Critical couplings of the tail 1/r⁵ with interior 3, from Birman–Schwinger traces

In the continuum in three dimensions, H = −∇² − g v(r) (ħ = 1, mass ½), with v(r) = 3 for r < 1 and v(r) = 1/r⁵ beyond. Bound states with ℓ = 0 appear at couplings g₁ < g₂ < …. Bound the first two from the sums Tₙ = Σⱼ gⱼ⁻ⁿ, then repeat for ℓ = 1 and for ℓ = 2.

Bounds are rounded outwards (lower ones down, upper ones up). Percentages come from the printed numbers.

At zero energy and r < 1 the radial function is f, with f″ + 2f′/r = −g v f and f(0) = 1, and for r > 1 the decaying radial function is h/r, with h″ = −g v h and h(∞) = 1. They match when the Jost function D(g) = f h + (f′h − f h′), at r = 1, vanishes. In f = Σ(−g)ⁿfₙ and h = Σ(−g)ⁿhₙ, each order multiplies by v and then turns r^p into r^(p+2)/((p + 2)(p + 3)) inside, and r^(−p) into r^(2−p)/((p − 2)(p − 1)) outside. With D = Σ(−g)ⁿdₙ:

f₁ = r²/2 and h₁ = 1/(12r³), so at r = 1, f₁ = 1/2, f₁′ = 1, h₁′ = −1/4
d₁ = 3/2 + 1/3 = 11/6 ≈ 1.833333
f₂ = 3r⁴/40 and h₂ = 1/(504r⁶), so at r = 1, f₂ = 3/40, f₂′ = 3/10, h₂′ = −1/84
d₂ = 3/8 + 1/4 + 1/72 = 23/36 ≈ 0.6388889
f₃ = 3r⁶/560 and h₃ = 1/(45360r⁹), so at r = 1, f₃ = 3/560, f₃′ = 9/280, h₃′ = −1/5040
d₃ = 3/80 + 1/20 + 1/112 + 1/4536 = 274/2835 ≈ 0.09664903
d₄ = 1795/217728, d₅ ≈ 0.0004525763

Decimals are shown rounded, and later steps use unrounded values. D is the determinant Π(1 − g/gⱼ) of a positive kernel, so T₁ = d₁, T₂ = d₁T₁ − 2d₂, and so on by Newton's identities:

T₂ = 121/36 − 23/18 = 25/12 ≈ 2.083333
T₃ = 275/72 − 253/216 + 274/945 = 617/210 ≈ 2.938095
T₄ = 6787/1260 − 575/432 + 1507/8505 − 1795/54432 = 14111/3360 ≈ 4.199702
T₅ ≈ 6.010839

Positivity means Tₙ^(−1/n) < g₁ < Tₙ₋₁/Tₙ. By Bonferroni's inequalities, the first zero of D cut off at order n is a lower bound for odd n and an upper one for even n. A validated node count gives 0.69857772 < g₁ < 0.69857773, and brackets give each printed bound's relative error, from the middle of that interval.

n | Tₙ^(−1/n) | Tₙ₋₁/Tₙ | zero at order n
1 | 0.545 (22%) | none | 0.545 (22%)
2 | 0.6928 (0.83%) | 0.880 (26%) | 0.733 (4.9%)
3 | 0.69819 (0.056%) | 0.710 (1.6%) | 0.6968 (0.25%)
4 | 0.698546 (0.0045%) | 0.6996 (0.15%) | 0.698647 (0.0099%)
5 | 0.6985749 (0.00040%) | 0.69869 (0.016%) | 0.6985758 (0.00028%)

Four traces also define a 2×2 Ritz problem, (T₁ − gT₂)(T₃ − gT₄) = (T₂ − gT₃)², or g² − (2227470/165077)g + 1476440/165077 = 0. Its roots G₁ ≈ 0.69905 and G₂ ≈ 12.794 give g₁ ≤ 0.69905, 2.2 times closer than T₃/T₄, and g₂ ≤ 12.80. Taking G₂⁻⁴ ≈ 0.0000373 out of T₄ raises that trace's bound from 0.6985465 to g₁ ≥ 0.6985481, which removes 5.1% of its error. Taking G₁⁻² ≈ 2.0464 out of T₂ gives g₂ ≥ 5.20, which is 15% below the node count's g₂ ≈ 6.0902.

For ℓ = 1, the divisors are (p + 2)(p + 5) and (p − 2)(p + 1), and D = f h + (f′h − f h′)/3:
f₁ = 3r²/10 and h₁ = 1/(18r³), so at r = 1, f₁ = 3/10, f₁′ = 3/5, h₁′ = −1/6
d₁ = 1/2 + 1/9 = 11/18 ≈ 0.6111111
f₂ = 9r⁴/280 and h₂ = 1/(972r⁶), so at r = 1, f₂ = 9/280, f₂′ = 9/70, h₂′ = −1/162
d₂ = 3/40 + 2/45 + 1/324 = 397/3240 ≈ 0.1225309
f₃ = r⁶/560 and h₃ = 1/(104976r⁹), so at r = 1, f₃ = 1/560, f₃′ = 3/280, h₃′ = −1/11664
d₃ = 3/560 + 1/168 + 11/9720 + 1/26244 = 45851/3674160 ≈ 0.01247931
d₄ = 205531/264539520
T₂ = 121/324 − 397/1620 = 52/405 ≈ 0.1283951
T₃ = 286/3645 − 4367/58320 + 45851/1224720 = 628/15309 ≈ 0.04102162
T₄ = 3454/137781 − 5161/328050 + 504361/66134880 − 205531/66134880 = 763577/55112400 ≈ 0.01385490
Then g² − 33.28810g + 89.29233 = 0, so 2.9147 ≤ g₁ ≤ 2.943 and, from T₂, 8.8 ≤ g₂ ≤ 30.4.

For ℓ = 2, the divisors are (p + 2)(p + 7) and (p − 2)(p + 3), and D = f h + (f′h − f h′)/5:
f₁ = 3r²/14 and h₁ = 1/(24r³), so at r = 1, f₁ = 3/14, f₁′ = 3/7, h₁′ = −1/8
d₁ = 3/10 + 1/15 = 11/30 ≈ 0.3666667
f₂ = r⁴/56 and h₂ = 1/(1584r⁶), so at r = 1, f₂ = 1/56, f₂′ = 1/14, h₂′ = −1/264
d₂ = 9/280 + 1/56 + 1/720 = 37/720 ≈ 0.05138889
f₃ = r⁶/1232 and h₃ = 1/(199584r⁹), so at r = 1, f₃ = 1/1232, f₃′ = 3/616, h₃′ = −1/22176
d₃ = 1/560 + 1/560 + 13/36960 + 1/71280 = 3929/997920 ≈ 0.003937189
d₄ = 16171/83825280
T₂ = 121/900 − 37/360 = 19/600 ≈ 0.03166667
T₃ = 209/18000 − 407/21600 + 3929/332640 = 529/115500 ≈ 0.004580087
T₄ = 529/315000 − 703/432000 + 3929/2721600 − 16171/20956320 = 93661/129360000 ≈ 0.0007240337
Then g² − (4113252/66613)g + 23106160/66613 = 0, so 6.096 ≤ g₁ ≤ 6.26 and, from T₂, 12.8 ≤ g₂ ≤ 55.5.

In these two cases node counts give g₁ ≈ 2.9180 and 6.1195, and g₂ ≈ 11.414 and 17.795, so g₂/g₁ goes from 8.72 to 3.91 and 2.91. Bargmann's 1/T₁ now falls short of g₁ by 44% and 55%, and T₂^(−1/2) by 4.4% and 8.2%. These intervals don't order the second ℓ = 0 level and the first ℓ = 2 level, which the node count puts at g ≈ 6.0902 and 6.1195.